A two-dimensional electron and a repulsive charge in a magnetic field: moment bounds

In effective atomic units H = ½(p + A)² + 1/r in the continuum plane, with A_φ = ½r and no spin. Enclose E, the lowest level that goes as e^(imφ) with m = −3.

Bounds are rounded outwards (lower ones down, upper ones up). Gaps and percentages come from the printed numbers.

The radial potential is 4.5/r² + 1/r − 1.5 + 0.125r². Without the charge, the lowest radial function is g = r³ exp(−0.25r²), at 0.5. Write E = 0.5 − b. Then b < 0, and g as a trial gives b ≥ −0.392 > −0.5.

The true radial function ψ is positive, so μⱼ = ∫rʲgψ dr are moments of a positive measure. Testing the equation against rʲg gives (b + ½j)μⱼ₊₁ = −μⱼ + ½j(j + 6)μⱼ₋₁. From μ₀ = 1,
  μ₁ = −1/b
  μ₂ = (−μ₁ + (7/2)μ₀)/(b + 0.5) = (2 + 7b)/[b(1 + 2b)]
  μ₃ = (−μ₂ + 8μ₁)/(b + 1) = (−10 − 23b)/[b(1 + 2b)(1 + b)]
  μ₄ = (−μ₃ + (27/2)μ₂)/(b + 1.5) = (74 + 289b + 189b²)/[b(1 + 2b)(1 + b)(3 + 2b)]
  μ₅ = (−μ₄ + 20μ₃)/(b + 2) = (−674 − 2069b − 1109b²)/[b(1 + 2b)(1 + b)(3 + 2b)(2 + b)]
  μ₆ = (−μ₅ + (55/2)μ₄)/(b + 2.5) = (9488 + 39998b + 38903b² + 10395b³)/[b(1 + 2b)(1 + b)(3 + 2b)(2 + b)(5 + 2b)]

So every Hankel determinant of the moments is positive. Each is cleared of positive factors here, and solved within the interval left so far.
  μ₀μ₂ − μ₁²: −1 + 7b² > 0, so b ≤ −0.37796.
  μ₁μ₃ − μ₂²: 6 + 11b − 31b² − 49b³ > 0, so b ≥ −0.38244.
  3×3, from μ₀ to μ₄: −22 − 9b + 478b² + 734b³ − 1800b⁴ − 4198b⁵ − 1960b⁶ > 0, so b ≤ −0.38109.
  3×3, from μ₁ to μ₅: 940 + 9476b + 29423b² − 1078b³ − 175408b⁴ − 336122b⁵ − 238890b⁶ − 58408b⁷ > 0, so b ≥ −0.38117.
  4×4, from μ₀ to μ₆: 31892 + 501980b + 2277093b² + 630012b³ − 22978188b⁴ − 62919656b⁵ − 22394576b⁶ + 180669976b⁷ + 396776672b⁸ + 394275504b⁹ + 212484876b¹⁰ + 59926272b¹¹ + 6914880b¹² > 0, so b ≤ −0.38113.

To illustrate, take b a little off the final result. At b = −0.384, μ₁ to μ₃ are 2.60417, 7.72270 and 21.2835, and the matrix from μ₁ has pivots 2.60 and −1.6. At b = −0.378, μ₁ to μ₄ are 2.645503, 7.004077, 22.76518 and 63.98382, and the matrix from μ₀ has pivots 1.00, 0.00539 and −3300. So both are excluded.

Exact root isolation continues this, with abs(b) taken at the last upper bound:
last moment | degree in b | b ≥ | b ≤ | gap/abs(b) | seconds
μ₂ | 2 | −0.392 | −0.377 | 0.039 | <0.001
μ₃ | 3 | −0.3825 | −0.3779 | 0.012 | 0.001
μ₄ | 6 | −0.3825 | −0.3810 | 0.0039 | 0.002
μ₅ | 7 | −0.381167 | −0.381096 | 1.9e-4 | 0.003
μ₆ | 12 | −0.381167 | −0.381139 | 7.3e-5 | 0.005
μ₇ | 14 | −0.3811419 | −0.3811399 | 5.2e-6 | 0.007
μ₈ | 20 | −0.38114190 | −0.38114112 | 2.0e-6 | 0.01
μ₉ | 22 | −0.381141202 | −0.381141129 | 1.9e-7 | 0.01
So 0.881141129 ≤ E ≤ 0.881141202. First-order theory gives b ≈ −√0.5·Γ(7/2)/Γ(4) ≈ −0.3917, which overstates the repulsion by 2.8%.